Temple's bound with a proved gap for a 12-site piece of the triangular lattice in the Hubbard model

The sites, with one orbital each, lie on a triangular grid:

   1   2           3
 4       5   6   7
   8   9  10  11
    12

The 17 nearest-neighbour bonds are 1–2, 5–6–7, 8–9–10–11, 1–4, 2–5, 3–7, 4–8, 5–9, 5–10, 6–10, 6–11, 7–11, 8–12 and 9–12. The Hamiltonian is H = −t Σ hᵢⱼ + U Σ nᵢ↑nᵢ↓, where hᵢⱼ = Σσ (c†ᵢσ cⱼσ + h.c.) hops along a bond. Here t = 1 and U = 2, so energies are in units of t.

With six electrons and total spin 0, this finite lattice model has 15,730 multiplets, with energies E₀ ≤ E₁ ≤ …. We bound E₀ from both sides, using only products of the Hamiltonian with vectors.

Bounds are rounded outwards: lower ones (including Temple's ρ) down, and upper ones (the mean energies) up. Differences and percentages come from the printed numbers.

Temple's inequality says that a state with mean energy m and variance σ² gives E₀ ≥ m − σ²/(ρ − m), provided that m < ρ ≤ E₁. It follows from ⟨(H − E₀)(H − ρ)⟩ ≥ 0. A Ritz value for E₁ is an upper bound, so it can't serve as ρ. But the repulsion is positive, so no level Eⱼ falls as U grows, and at U = 0 all are known. The one-electron levels are −3.3685, −2.2339, −1.4203, −1.2747, −0.4363, 0.2580, 0.5522, 1, 1.2608, 1.5917, 1.8788 and 2.1922. Listing their occupations from the lowest up, the free singlets begin:

level | occupations | energy
E₀ | 222 | −14.0454
E₁ | 2211 | −13.8998
E₂ | 2202 | −13.7542
E₃ | 2121 | −13.0862
E₄ | 22101 | −13.0614
E₅ | 2112 | −12.9406
E₆ | 22011 | −12.9158
E₇ | 221001 | −12.3671

The free E₁ gives ρ = −13.900, but at U = 2 the best trial state has m = −12.724004, which is above it. So start from E₇ ≥ −12.368 and raise U in steps, with the start and the steps planned from the numerical low spectrum up to the final U. Eⱼ ≥ x means that at most j levels lie below x, so finding i of them in a window under x leaves at most j − i below the window, there and at all larger U. Residuals verify each value to 10⁻⁴ (0.3 s in all, without the planning).

U | known | eigenvalues found below that | conclusion
0.6 | E₇ ≥ −12.368 | −12.4064, −12.5062, −12.6005, −12.6557 | E₃ ≥ −12.656
1.45 | E₃ ≥ −12.656 | −12.6780 | E₂ ≥ −12.679
2 | E₂ ≥ −12.679 | −12.6862 | E₁ ≥ −12.687

So ρ = −12.687 is valid at U = 2, whereas such a chain from E₃ or E₅ is estimated to end near −13.13 or −12.99. The trial states are Lanczos vectors grown from the free ground singlet, which has Σ⟨nᵢ↑nᵢ↓⟩ = 0.16077 + 0.11995 + 0.00087 + 0.03306 + 0.04742 + 0.07899 + 0.03287 + 0.08867 + 0.12037 + 0.05104 + 0.04817 + 0.07356 = 0.85574, and so m ≈ −14.0454 + 2×0.85574. The tridiagonal matrix begins with −12.33, −5.19, −3.17, −1.38, −0.25 on its diagonal and 1.50, 2.92, 5.31, 5.88 beside it. Lehmann's bound is Temple's for the vector of the same Krylov space that makes it highest. Widths are shares of the 0.391 that m gains in all.

Lanczos steps | m ≥ E₀ | σ² | ρ − m | Temple | width | Lehmann | width
0 | −12.333 | 2.24 | −0.354 | no bound | – | no bound | –
1 | −12.634 | 0.331 | −0.053 | no bound | – | no bound | –
2 | −12.673 | 0.130 | −0.014 | no bound | – | no bound | –
3 | −12.69001 | 0.0697 | 0.00301 | −35.9 | 5936% | −32.7 | 5118%
4 | −12.6985 | 0.0509 | 0.0115 | −17.2 | 1151% | −15.22 | 645%
6 | −12.7072 | 0.0172 | 0.0202 | −13.56 | 218% | −13.10 | 100%
8 | −12.7113 | 0.0116 | 0.0243 | −13.19 | 122% | −12.86 | 38%
10 | −12.7141 | 0.00774 | 0.0271 | −13.00 | 73% | −12.786 | 18%
12 | −12.715 | 0.00450 | 0.028 | −12.88 | 42% | −12.754 | 10%
15 | −12.717 | 0.00210 | 0.030 | −12.787 | 18% | −12.733 | 4.1%
20 | −12.7187 | 0.00327 | 0.0317 | −12.83 | 28% | −12.7246 | 1.5%
25 | −12.7229 | 0.00359 | 0.0359 | −12.823 | 26% | −12.7242 | 0.33%
30 | −12.72395 | 0.0002274 | 0.03695 | −12.7302 | 1.6% | −12.72414 | 0.049%
40 | −12.724004 | 0.00000019 | 0.037004 | −12.724010 | 0.0015% | −12.724008 | 0.0010%

Taking E₀ ≈ −12.724004, after 25 steps the upper bound is off by 0.0011 and Temple's by 0.099. The inequality allows the admixed states to sit at ρ, 0.0370 above E₀, while their typical excitation energy σ²/(m − E₀) is 0.00359/0.0011 ≈ 3.3. Temple's last bound is −12.724010, and Lehmann's best gives −12.724008 ≤ E₀ ≤ −12.724004. This singlet is nondegenerate, with the next at least 0.037004 higher.